Coupled CH₃ tops in 2-nitropropane

In 2-nitropropane (SMILES CC(C)[N+](=O)[O-]), with the dihedral O–N–C–H near 0°, top 1 is a CH₃ on C and top 2 a CH₃ on C. Let φᵢ be top i's angle from the potential's minimum, right-handed about the bond that points out to it. With pᵢ = −i∂/∂φᵢ, yᵢ = 1 − cos 3φᵢ and sᵢ = sin 3φᵢ, the model on the torus is, in cm⁻¹,

H = 5.36p₁² + 5.36p₂² − 0.05p₁p₂ + 628y₁ + 628y₂ + 57y₁y₂ − 71s₁s₂.

The potential was fitted to MP2/def2-TZVP energies of relaxed structures (rms error 7 cm⁻¹), and the kinetic terms come from the moments of inertia; the rounded numbers define H. Each pᵢ is conserved modulo 3. Let E(σ₁,σ₂) be the lowest level with pᵢ ≡ σᵢ, and bound E(0,0), E(1,0), E(1,1) and E(1,−1) well enough to order them. All claims are about this model, not about experiment.

Bounds, including derived ones and the separated tops' levels, are rounded outwards (lower ones down, upper ones up), unless marked ≈. The percentage comes from the printed numbers.

First separate the tops, using −0.05p₁p₂ ≥ −0.025(p₁² + p₂²), 57y₁y₂ ≥ 0 and −71s₁s₂ ≥ −35.5(s₁² + s₂²). Then H ≥ h₁ + h₂, with h₁ = 5.335p₁² + 628y₁ − 35.5s₁² and h₂ the same for top 2. Plane waves with a bounded tail give their two lowest levels from below: h₁ has 113.62 and 336.389 for σ = 0, and 113.62 and 336.388 for σ = ±1. The sum of the two tops' lowest levels bounds a sector's lowest level. The smaller sum with one top excited, β, bounds its next level.

sector | separable bound | β
(0,0) | 227.24 | 450.009
(1,0) | 227.24 | 450.008
(1,1) | 227.24 | 450.008
(1,−1) | 227.24 | 450.008

Against the upper bound E(0,0) ≤ 240.231312 found below, this is 13.0 too low (5.4% of E(0,0), in 300 ms), whereas the product state closest to the last Ritz vector below gives E(0,0) ≤ 240.51, 0.28 higher. Switching on one coupling at a time (uncertified), −0.05p₁p₂ moves the level by −0.00063 and leaves a slack of 0.55; 57y₁y₂ moves the level by 0.54 and leaves a slack of 0.55; −71s₁s₂ moves the level by −0.31 and leaves a slack of 12.

In waves with pᵢ = σᵢ + 3kᵢ, the diagonal is the kinetic energy plus 1313, and the elements for a step in (p₁, p₂) are −342.5 for ±(3, 0), −342.5 for ±(0, 3), 32 for ±(3, 3) and −3.5 for ±(3, −3). Keep |kᵢ| ≤ M. The Ritz vector's mean and variance, evaluated exactly, go into Temple's inequality with β. In the table it first beats the separable bound at M = 3, where it is 242.96 − 3039.6/(450.009 − 242.96) ≈ 228.3 for E(0,0). Differences between sectors are taken before the levels' bounds are rounded.

M | E(0,0) | E(1,0) − E(0,0) | E(1,1) − E(1,−1) | time
1 | [−2809, 420] | [−3767, 3232] | [−4521, 4536] | 10 ms
2 | [152, 269] | [−120, 119] | [−127, 127] | 20 ms
3 | [228, 243] | [−16, 16] | [−19, 19] | 20 ms
4 | [239.3, 240.4] | [−1.3, 1.2] | [−1.6, 1.6] | 40 ms
5 | [240.195, 240.236] | [−0.053, 0.042] | [−0.07, 0.07] | 80 ms
6 | [240.23054, 240.23138] | [−0.0013, 0.0009] | [−0.0018, 0.0018] | 90 ms
7 | [240.231301, 240.231312] | [−1.4×10⁻⁵, 1.5×10⁻⁵] | [−2.5×10⁻⁵, 2.5×10⁻⁵] | 100 ms
8 | [240.231311, 240.231312] | [3.10×10⁻⁶, 3.34×10⁻⁶] | [−2.3×10⁻⁷, 2.3×10⁻⁷] | 200 ms
9 | [240.231311, 240.231312] | [3.2528×10⁻⁶, 3.2542×10⁻⁶] | [−1.4×10⁻⁹, 1.4×10⁻⁹] | 200 ms
10 | [240.231311, 240.231312] | [3.2536×10⁻⁶, 3.2537×10⁻⁶] | [−6×10⁻¹², 6×10⁻¹²] | 300 ms
11 | [240.231311, 240.231312] | [3.2536×10⁻⁶, 3.2537×10⁻⁶] | [−4.3×10⁻¹⁴, −1.3×10⁻¹⁴] | 300 ms
12 | [240.231311, 240.231312] | [3.2536×10⁻⁶, 3.2537×10⁻⁶] | [−2.7845×10⁻¹⁴, −2.7785×10⁻¹⁴] | 500 ms
13 | [240.231311, 240.231312] | [3.2536×10⁻⁶, 3.2537×10⁻⁶] | [−2.7816×10⁻¹⁴, −2.7814×10⁻¹⁴] | 700 ms

The sign of E(1,0) − E(0,0) is fixed at M = 8 and the sign of E(1,1) − E(1,−1) is fixed at M = 11. The last row's bounds also put E(1,1) − E(1,0) in [3.2536×10⁻⁶, 3.2537×10⁻⁶], so the order in 2-nitropropane is E(0,0) < E(1,0) < E(1,1) < E(1,−1). The splitting E(1,0) − E(0,0) is 97.540 to 97.544 kHz. For independent tops the splittings would add; here the mean of E(1,±1) departs from that by an amount in [9.07×10⁻¹⁴, 9.08×10⁻¹⁴]. Alone, and uncertified, −0.05p₁p₂ would make E(1,1) − E(1,−1) equal to −1.5×10⁻¹⁴, and −71s₁s₂ to 1.2×10⁻¹⁵.

Gaps and ratios use the printed bounds unless stated. Intermediate decimals and uncertified values are each rounded from full precision. The conclusions use the row M = 13.